Building Bazley's bound for ¹Σ⁺, ³Σ⁺ and ³Π in LiH₆⁷⁺ (line, R = 1.5 bohr)

Two electrons move in the continuum around fixed nuclei: H(1), H(2), Li, H(3), H(4), H(5) and H(6) lie on a line in that order, with spacing R, where R = 1.5. In atomic units Ĥ = h₁ + h₂ + 1/r₁₂, with h = −∇²/2 − 1/r_H(1) − 1/r_H(2) − 3/r_Li − 1/r_H(3) − 1/r_H(4) − 1/r_H(5) − 1/r_H(6). Energies omit the nuclear repulsion, 4·1/1.5 + 2·3/1.5 + 3·1/3 + 2·3/3 + 3·1/4.5 + 3/4.5 + 2·1/6 + 3/6 + 2·1/7.5 + 1/9 ≈ 12.211. The point group is C∞v, of whose rotations about the z axis only multiples of 45° are used to sort the states. In each of the sectors ¹Σ⁺ (totally symmetric), ³Σ⁺ and ³Π (transforming like x), the levels are E₀ ≤ E₁ ≤ …, with each multiplet counted once. Which configurations carry the lower bound on E₀?

Bounds are rounded outwards (lower ones down, upper ones up). Gaps and percentages come from the printed numbers.

The states of h below −1.87 are counted by the eigenvalues above 1 of its Birman–Schwinger kernel. Expanding that in 2695 Sturmians, with a bound on the rest, shows that eigenvalue number 20 is at most 0.997, so there are only 19: 9×σ + 4×π + δ. Gaussian orbitals |i⟩ approximate those, and 6×σ + 2×π more, marked °, allow for correlation. Bounds on their residuals prove h ≥ Σ eᵢ|i⟩⟨i| − 1.87(1 − P), where P projects on all 29. These are the main ones used below, with their radius about the centre of charge, their mean inverse distance from each kind of centre (which shows where they sit) and their e:

orbital | √⟨r²⟩ | ⟨1/r_H(1)⟩ | ⟨1/r_H(2)⟩ | ⟨1/r_Li⟩ | ⟨1/r_H(3)⟩ | ⟨1/r_H(4)⟩ | ⟨1/r_H(5)⟩ | ⟨1/r_H(6)⟩ | e
1σ | 1.30 | 0.33 | 0.67 | 3.00 | 0.67 | 0.33 | 0.22 | 0.17 | −6.912
2σ | 1.49 | 0.28 | 0.53 | 0.74 | 1.22 | 0.62 | 0.32 | 0.21 | −3.983
3σ | 2.58 | 0.54 | 1.15 | 0.76 | 0.50 | 0.40 | 0.24 | 0.17 | −3.640
4σ | 2.64 | 0.20 | 0.28 | 0.45 | 0.58 | 0.96 | 0.84 | 0.41 | −3.243
1π | 1.8 | 0.31 | 0.54 | 0.87 | 0.58 | 0.34 | 0.23 | 0.17 | −3.221
5σ | 3.2 | 0.18 | 0.27 | 0.44 | 0.48 | 0.62 | 0.79 | 0.60 | −2.723
6σ | 3.4 | 0.84 | 0.63 | 0.57 | 0.38 | 0.26 | 0.22 | 0.18 | −2.663
2π | 2.4 | 0.27 | 0.41 | 0.48 | 0.56 | 0.48 | 0.31 | 0.22 | −2.495
3π | 3.2 | 0.33 | 0.43 | 0.43 | 0.39 | 0.38 | 0.32 | 0.22 | −2.162
8σ | 3.3 | 0.20 | 0.26 | 0.39 | 0.43 | 0.49 | 0.45 | 0.42 | −2.086
4π | 3.4 | 0.23 | 0.31 | 0.41 | 0.35 | 0.36 | 0.36 | 0.27 | −1.938
10σ° | 3.1 | 0.85 | 0.50 | 0.78 | 0.50 | 0.70 | 0.31 | 0.21 | −1.688
5π° | 2.5 | 0.33 | 0.48 | 0.70 | 0.69 | 0.36 | 0.24 | 0.17 | −1.553
12σ° | 2.7 | 0.43 | 1.02 | 1.18 | 0.64 | 0.55 | 0.27 | 0.22 | −1.421
6π° | 2.3 | 0.30 | 0.53 | 1.32 | 0.53 | 0.32 | 0.23 | 0.18 | −1.000

Without repulsion a configuration has its bare energy, the sum of its e. A state with an electron outside P is only known to lie above −6.912 − 1.87 = −8.782, a ceiling on every bound from these orbitals. Bazley's projection restores part of the repulsion: by Cauchy–Schwarz, 1/r₁₂ is at least the operator that is (Q r₁₂ Q)⁻¹ on a set Q of configurations and 0 elsewhere, so that replacement lowers every level. A bound is set either by an eigenvalue of the matrix inside Q or by something left outside. Q starts from the lowest configuration. Each later step adds the lowest one outside if that holds the bound down, and otherwise the one that gains most at that step. The first few give a certificate: with their bare energies D on a diagonal and a rounded matrix M ≥ Q r₁₂ Q, completing squares in D + M⁻¹ − x leaves as many negative ones as there are eigenvalues below x. That is done with the exact M⁻¹ and shown rounded, without terms under 0.0005, and rounding M and x can leave it a little below the table's row for the same configurations. The conclusions use each table's last row, and not these short certificates.

¹Σ⁺ has 15·16/2 (σ⊗σ) + 6·7/2 (π⊗π) + 1·2/2 (δ⊗δ) = 142 configurations. From above, 256 correlated Gaussians give −12.0745, which leaves 1.7495 to recover from bare (1σ)².

added to Q | its bare energy | bound set by | E₀ ≥ | recovered
(1σ)² | −6.912 − 6.912 = −13.824 | Q's matrix | −12.454 | 78.3%
1σ 3σ | −6.912 − 3.640 = −10.552 | Q's matrix | −12.429 | 79.7%
1σ 4σ | −6.912 − 3.243 = −10.155 | Q's matrix | −12.419 | 80.3%
1σ 6σ | −6.912 − 2.663 = −9.575 | Q's matrix | −12.411 | 80.8%
1σ 5σ | −6.912 − 2.723 = −9.635 | Q's matrix | −12.401 | 81.3%
1σ 12σ° | −6.912 − 1.421 = −8.333 | Q's matrix | −12.392 | 81.9%
1σ 10σ° | −6.912 − 1.688 = −8.600 | Q's matrix | −12.379 | 82.6%
all 142 |  | Q's matrix | −12.259 | 89.5%

For the first three, with x = −12.421:

rows of M | rows of M⁻¹, to four decimals | diagonal of D + M⁻¹ − x
0.730  −0.178  −0.104 | 1.4146  0.1471  0.0625 | 0.0116
−0.178  1.886  −0.410 | 0.1471  0.5602  0.0738 | 2.4292
−0.104  −0.410  3.319 | 0.0625  0.0738  0.3124 | 2.5784

The quadratic form is about 2.578(v₃ + 0.024v₁ + 0.029v₂)² + 2.427(v₂ + 0.060v₁)² + 0.0014v₁². Outside Q nothing is below 1σ 2σ at −10.895, so E₀ ≥ −12.421, against the table's −12.419.

³Σ⁺ has 15·14/2 (σ⊗σ) + 6·5/2 (π⊗π) = 120 configurations. From above, 256 correlated Gaussians give −10.2762, which leaves 0.6188 to recover from bare 1σ 2σ.

added to Q | its bare energy | bound set by | E₀ ≥ | recovered
1σ 2σ | −6.912 − 3.983 = −10.895 | 1σ 3σ | −10.552 | 55.4%
1σ 3σ | −6.912 − 3.640 = −10.552 | Q's matrix | −10.344 | 89.0%
1σ 4σ | −6.912 − 3.243 = −10.155 | Q's matrix | −10.335 | 90.5%
2σ 3σ | −3.983 − 3.640 = −7.623 | Q's matrix | −10.330 | 91.3%
1σ 6σ | −6.912 − 2.663 = −9.575 | Q's matrix | −10.327 | 91.8%
1σ 8σ | −6.912 − 2.086 = −8.998 | Q's matrix | −10.325 | 92.1%
1σ 5σ | −6.912 − 2.723 = −9.635 | Q's matrix | −10.323 | 92.4%
all 120 |  | Q's matrix | −10.307 | 95.0%

For the first three, with x = −10.336:

rows of M | rows of M⁻¹, to four decimals | diagonal of D + M⁻¹ − x
1.799  −0.201  −0.482 | 0.5818  0.0439  0.0787 | 0.0228
−0.201  1.931  0.409 | 0.0439  0.5350  −0.0592 | 0.3190
−0.482  0.409  3.337 | 0.0787  −0.0592  0.3183 | 0.4993

The quadratic form is about 0.499(v₃ + 0.158v₁ − 0.119v₂)² + 0.312(v₂ + 0.171v₁)² + 0.0014v₁². Outside Q nothing is below 1σ 5σ at −9.635, so E₀ ≥ −10.336, against the table's −10.335.

³Π has 15·6 (σ⊗π) + 6·1 (π⊗δ) = 96 configurations. From above, 256 correlated Gaussians give −9.3980, which leaves 0.7350 to recover from bare 1σ 1π.

added to Q | its bare energy | bound set by | E₀ ≥ | recovered
1σ 1π | −6.912 − 3.221 = −10.133 | Q's matrix | −9.490 | 87.5%
1σ 4π | −6.912 − 1.938 = −8.850 | Q's matrix | −9.482 | 88.6%
1σ 6π° | −6.912 − 1.000 = −7.912 | Q's matrix | −9.472 | 89.9%
1σ 3π | −6.912 − 2.162 = −9.074 | Q's matrix | −9.462 | 91.3%
3σ 1π | −3.640 − 3.221 = −6.861 | Q's matrix | −9.459 | 91.7%
1π 6σ | −3.221 − 2.663 = −5.884 | Q's matrix | −9.457 | 92.0%
1σ 5π° | −6.912 − 1.553 = −8.465 | Q's matrix | −9.456 | 92.1%
all 96 |  | Q's matrix | −9.435 | 95.0%

For the first three, with x = −9.473:

rows of M | rows of M⁻¹, to four decimals | diagonal of D + M⁻¹ − x
1.554  −0.305  −0.184 | 0.6728  0.0837  0.1084 | 0.0128
−0.305  3.474  −0.790 | 0.0837  0.3312  0.1581 | 0.9542
−0.184  −0.790  1.752 | 0.1084  0.1581  0.6535 | 2.2145

The quadratic form is about 2.214(v₃ + 0.049v₁ + 0.071v₂)² + 0.943(v₂ + 0.081v₁)² + 0.0013v₁². Outside Q nothing is below 1σ 2π at −9.407, so E₀ ≥ −9.473, against the table's −9.472.

Taking out of the full Q every configuration with an orbital of one symmetry lowers the bounds by:

orbitals | ¹Σ⁺ | ³Σ⁺ | ³Π
σ | 1.565 (to bare (1σ)²) | 0.588 (to bare 1σ 2σ) | 0.698 (to bare 1σ 1π)
π | 0.034 | 0.003 | 0.698 (to bare 1σ 1π)
δ | under 0.001 | unused | 0.003

The full bounds took 73 s. In the vector that attains each (uncertified), the slack comes from the projected repulsion and from replacing h by e. Those two parts reach from the unrounded bound up to that vector's own true energy, and so need not add up to the gap to the Gaussians' upper bound. That gap is also given relative to the ionization energy (the ion's ground energy, from a separate trial function, less this level's upper bound: −6.893 + 12.074 = 5.181 for ¹Σ⁺, −6.893 + 10.276 = 3.383 for ³Σ⁺, −6.893 + 9.398 = 2.505 for ³Π).

sector | leading weights | true − projected repulsion | ⟨h₁ + h₂⟩ − bare | gap
¹Σ⁺ | (1σ)² 0.981, 1σ 3σ 0.0082 | 1.6568 − 1.4870 = 0.1698 | 0.0392 | 0.1845 (3.6%)
³Σ⁺ | 1σ 2σ 0.904, 1σ 4σ 0.049, 1σ 3σ 0.041 | 0.5379 − 0.5287 = 0.0092 | 0.0230 | 0.0308 (0.91%)
³Π | 1σ 1π 0.957, 1σ 3π 0.015, 1σ 2π 0.013 | 0.6639 − 0.6496 = 0.0143 | 0.0267 | 0.0370 (1.5%)